Seven quantum particles joined as a network of 12 bonds: bounds from springs

Seven distinguishable particles of mass 1, except that number 1 has mass 4, move in the two-dimensional continuum at zero total momentum. They are bonded along 12, 14, 15, 16, 17, 23, 24, 25, 34, 35, 45, 67, and H = Σpᵢ²/2mᵢ + Σ_bonds v(r), with ħ = 1. Bound the ground-state energy E for v = −1/r and v = r⁴.

Bounds are rounded outwards (lower ones down, upper ones up), and the constants in their formulas in the safe direction. Percentages come from the printed numbers.

If the kinetic energy is at least Σap², with each p conjugate to its bond, then E is at least the sum of the lowest levels e(a) of ap² + v. The naive split divides each particle's 1/2m equally among its bonds. Any springs kr²/2 on the bonds give a split that wastes nothing: if their ground state has ⟨r²⟩ = D on a bond, then a = kD²/2 and p = Σₗ⟨rₗ·r⟩pₗ/⟨r²⟩ (optimized Hall–Post). In the tables D, a and e are rounded down in turn, and sums count each bond of a row. For k = 1 the normal modes' z = ω² solve (z − 2)(z − 3)(z − 5)²(4z² − 21z + 15) = 0, and are 0.853, 2, 3, 4.40, 5, 5, so Σω = ΣD ≈ 10.64.
bonds | naive a | D | a
12, 14, 15 | 1/40 + 1/8 = 3/20 | 0.71842 | 0.25806
16, 17 | 1/40 + 1/4 = 11/40 | 0.88780 | 0.39409
23, 34, 35 | 1/8 + 1/6 = 7/24 | 0.95665 | 0.45758
24, 25, 45 | 1/8 + 1/8 = 1/4 | 0.89442 | 0.39999
67 | 1/4 + 1/4 = 1/2 | 1.15470 | 0.66666

For v = −1/r, scaling gives e(a) = −1/a. The best springs obey k ∝ 1/D^(3/2), solved by iteration (0.06 s) and rounded.
bond | naive e | e at k = 1 | tuned k | D | a | e
12 (×3) | −6.667 | −3.876 | 1 | 0.7951 | 0.3160 | −3.165
16 (×2) | −3.637 | −2.538 | 0.38 | 1.5196 | 0.4387 | −2.280
23 (×3) | −3.429 | −2.186 | 0.46 | 1.3319 | 0.4080 | −2.451
24 (×3) | −4.000 | −2.501 | 0.61 | 1.1026 | 0.3707 | −2.698
67 | −2.000 | −1.501 | 0.21 | 2.2360 | 0.5249 | −1.906
Summing over bonds gives E ≥ −51.562 (naive), −32.266 (k = 1) and −31.408 (tuned k). Parabolas α + 3.98 kr²/2 that touch v lie above it, so envelope theory gives Σα + Σω ≤ −23.541 + 7.866 × √3.98, and E ≤ −7.848. A Gaussian with variances sD has ⟨H⟩ ≤ 1.9665/s − 13.926/√s, so E ≤ −24.654 at s = 0.0797. Write it as exp(−ρ²/4s). Any function of this hyperradius ρ sees at most −0.65550∇² − 45.150/ρ in 12 dimensions, the operator that reproduces those terms, so E ≤ −25.701.
Thus −31.408 ≤ E ≤ −25.701. Relative to the best upper bound, the three splits fall short by 101%, 26% and 22%, and the envelope misses by 69%. Tuning the springs closes 13% of the gap left at k = 1.

For v = r⁴, scaling gives e(a) ≥ 2.34482 a^(2/3). The best springs obey k ∝ D, solved by iteration (0.06 s) and rounded.
bond | naive e | e at k = 1 | tuned k | D | a | e
12 (×3) | 0.661 | 0.95043 | 0.7 | 0.83111 | 0.24176 | 0.90998
16 (×2) | 0.991 | 1.26039 | 0.81 | 0.96500 | 0.37714 | 1.22399
23 (×3) | 1.031 | 1.39236 | 0.87 | 1.03797 | 0.46866 | 1.41475
24 (×3) | 0.930 | 1.27294 | 0.83 | 0.99258 | 0.40886 | 1.29169
67 | 1.477 | 1.78942 | 1 | 1.19309 | 0.71173 | 1.86918
Summing over bonds gives E ≥ 11.325 (naive), 15.15739 (k = 1) and 15.16642 (tuned k). Parabolas α + 2.83 kr²/2 that touch v lie below it, so envelope theory gives Σα + Σω ≥ −4.065 + 9.682 × √2.83, and E ≥ 12.222. A Gaussian with variances sD has ⟨H⟩ ≤ 2.4206/s + 92.369 s², so E ≤ 15.402 at s = 0.236. Functions of its hyperradius see at most −0.80687∇² + 0.54982 ρ⁴ in 12 dimensions, so E ≤ 15.330.
Thus 15.16642 ≤ E ≤ 15.330. Relative to the best upper bound, the three splits fall short by 26%, 1.1% and 1.1%, and the envelope misses by 20%. Tuning the springs closes 5% of the gap left at k = 1.